A one-dimensional atom ABCD with contact forces

The real line holds one particle A of mass 1 and charge −1, one particle B of mass 4 and charge 1, one particle C of mass 1 and charge 1 and a fixed centre D of charge −1. H = Σpᵢ²/2mᵢ + Σgᵢⱼδ(xᵢ − xⱼ) over six pairs (ħ = 1), with the charges' products g(AB) = −1, g(AC) = −1, g(AD) = 1, g(BC) = 1, g(BD) = −1 and g(CD) = −1. Is ABCD stable, and where is the bottom E of its spectrum?

Decimal bounds, including those on the margin of stability, are rounded outwards (lower ones down, upper ones up). Percentages come from the printed bounds.

A pair of reduced mass μ has the cusp exp(−κ|x|), with κ = −μg: κ(AB) = 1 × 4/5 = 4/5, κ(AC) = 1 × 1/2 = 1/2, κ(AD) = −1 × 1 = −1, κ(BC) = −1 × 4/5 = −4/5, κ(BD) = 1 × 4 = 4 and κ(CD) = 1 × 1 = 1. So AB is bound at −½ × 4/5 × 1 = −2/5, AC is bound at −½ × 1/2 × 1 = −1/4, BD is bound at −½ × 4 × 1 = −2 and CD is bound at −½ × 1 × 1 = −1/2.

Share each particle's kinetic energy equally among its attractive pairs (two for A, two for B, two for C), which then have reduced masses μ(AB) = 8/5, μ(AC) = 1, μ(BD) = 8 and μ(CD) = 2. Dropping the AD and BC repulsion leaves E ≥ −Σμg²/2 = −63/10 = −6.3000.

Barta: E is at least the least Hψ/ψ of any positive ψ. The product ψ of the six cusps cancels every δ, and decays in each gap at the rate a = Σκ of the pairs spanning it. With vᵢ = −∂ᵢ ln ψ/mᵢ, the twelve orderings up to reflection have
ordering | a | v | Hψ/ψ = −Σ½mv²
ABCD | 3/10, 27/10, 4 | −3/10, −3/5, −13/10, 0 | −161/100
ABDC | 3/10, 27/10, 7/10 | −3/10, −3/5, 0, 7/10 | −101/100
ACBD | 3/10, 0, 4 | −3/10, 3/10, −1, 0 | −209/100
ACDB | 3/10, 0, 4 | −3/10, 3/10, 0, 1 | −209/100
ADBC | 3/10, 63/10, 7/10 | −3/10, 0, 7/5, 7/10 | −421/100
ADCB | 3/10, 63/10, 4 | −3/10, 0, 23/10, 1 | −469/100
BACD | 4, 27/10, 4 | −1, 13/10, −13/10, 0 | −369/100
BADC | 4, 27/10, 7/10 | −1, 13/10, 0, 7/10 | −309/100
BCAD | 4, 63/10, 4 | −1, −23/10, 23/10, 0 | −729/100
BDAC | 4, 0, 7/10 | −1, 0, −7/10, 7/10 | −249/100
CABD | 7/10, 0, 4 | −7/10, 7/10, −1, 0 | −249/100
CBAD | 7/10, 63/10, 4 | −7/10, −7/5, 23/10, 0 | −681/100
The least value, in BCAD, proves E ≥ −729/100 = −7.2900. The rate between AC and BD is 0, so ψ is not normalizable and is no trial state.

The v need not be a gradient. Squaring ∂ᵢ + mᵢvᵢ proves E ≥ −max Σ½mv² whenever the separation speeds of two neighbours, before and after their exchange, add up to at least −2g: 2 for AB, 2 for AC, −2 for AD, −2 for BC, 2 for BD and 2 for CD. The centre D keeps v = 0. The optimum rounds to this, with v reversed and negated in mirror images.
ordering | v | Σ½mv²
ABCD | −1.47, −0.62, −1.11, 0 | 2.4653
ABDC | −0.79, −0.94, 0, 0.89 | 2.4753
ACBD | −0.95, 0.55, −0.96, 0 | 2.4457
ACDB | −0.8, 0.04, 0, 1.04 | 2.484
ADBC | 0, 0, 1.06, 0.66 | 2.465
ADCB | 0, 0, 2.04, 0.44 | 2.468
BACD | −1, 0.15, −0.99, 0 | 2.5013
BADC | −0.65, 1.5, 0, 1.01 | 2.48005
BCAD | −0.02, −1.53, 1.61, 0 | 2.4673
BDAC | −1.03, 0, −0.5, 0.66 | 2.4646
CABD | −0.99, −0.49, −0.97, 0 | 2.4919
CBAD | 0, −0.49, 1.99, 0 | 2.46025
In BDAC, for instance, BD has 1.03 + 0.97 = 2 with DBAC, DA has −0.5 − 1.5 = −2 with BADC and AC has 1.16 + 0.84 = 2 with BDCA. Hence E ≥ −2.5013.

For an upper bound, let the rate in a gap depend freely on the two groups that it separates: a = 0.63 for A–BCD, 4 for B–ACD, 0.7 for C–ABD, 4.3 for D–ABC, 3.5 for AB–CD, 0.34 for AC–BD and 5.6 for AD–BC.
ordering | probability, rounded to sum to 1 | v | Σ½mv² | contacts Σga
ABCD | 0.0185 | −0.63, −0.7175, −0.8, 0 | 1.548 | −0.63 + 3.5 − 4.3 = −1.43
ABDC | 0.1137 | −0.63, −0.7175, 0, 0.7 | 1.473 | −0.63 − 3.5 − 0.7 = −4.83
ACBD | 0.1906 | −0.63, 0.29, −0.99, 0 | 2.201 | −0.63 + 0.34 − 4.3 = −4.59
ACDB | 0.2048 | −0.63, 0.29, 0, 1 | 2.241 | −0.63 − 0.34 − 4 = −4.97
ADBC | 0.0711 | −0.63, 0, 1.225, 0.7 | 3.445 | 0.63 − 5.6 + 0.7 = −4.27
ADCB | 0.0124 | −0.63, 0, 1.6, 1 | 3.478 | 0.63 − 5.6 + 4 = −0.97
BACD | 0.0029 | −1, 0.5, −0.8, 0 | 2.445 | −4 − 3.5 − 4.3 = −11.8
BADC | 0.0179 | −1, 0.5, 0, 0.7 | 2.370 | −4 + 3.5 − 0.7 = −1.2
BCAD | 0.0018 | −1, −1.6, 1.3, 0 | 4.125 | 4 − 5.6 + 4.3 = 2.7
BDAC | 0.1844 | −1, 0, −0.36, 0.7 | 2.310 | −4 + 0.34 − 0.7 = −4.36
CABD | 0.1715 | −0.7, 0.36, −0.99, 0 | 2.270 | −0.7 − 0.34 − 4.3 = −5.34
CBAD | 0.0104 | −0.7, −1.225, 1.3, 0 | 4.091 | 0.7 − 5.6 + 4.3 = −0.6
The unrounded entries give E ≤ −2.2833, and sums of 3, 8 and 24 such functions give −2.2909, −2.3043 and −2.3132 (1.1 s).

Against E ≤ −2.3132, relative gaps are 172% for shared kinetic energy, 215% for Barta and 6.8% for the unrounded v, whose bound is −2.4700 (30 ms). Dropping the AD repulsion lowers that to −2.934. Dropping the BC repulsion lowers that to −3.029. Uncertified, the optimum's multipliers (and the trial state) give probability 0.152 (0.188) to ACDB, 0.187 (0.178) to BDAC and 0.144 (0.168) to CABD, the trial state's three likeliest orderings, while ⟨δ⟩ is 0.61 (0.34) for AB, 0.57 (0.51) for AC, 0.06 (0.24) for AD, 0.23 (0.27) for BC, 3.61 (3.91) for BD and 0.45 (0.39) for CD.

The same bound on the fragments gives thresholds of −9/4 for AC + BD, at least −2.1147 for C + ABD, at least −2.0292 for A + BCD, −9/10 for AB + CD, at least −0.7763 for B + ACD, at least −0.6348 for D + ABC and 0 for AD + BC. So ABCD is stable, by at least 0.0632 and at most 0.2200, against AC + BD.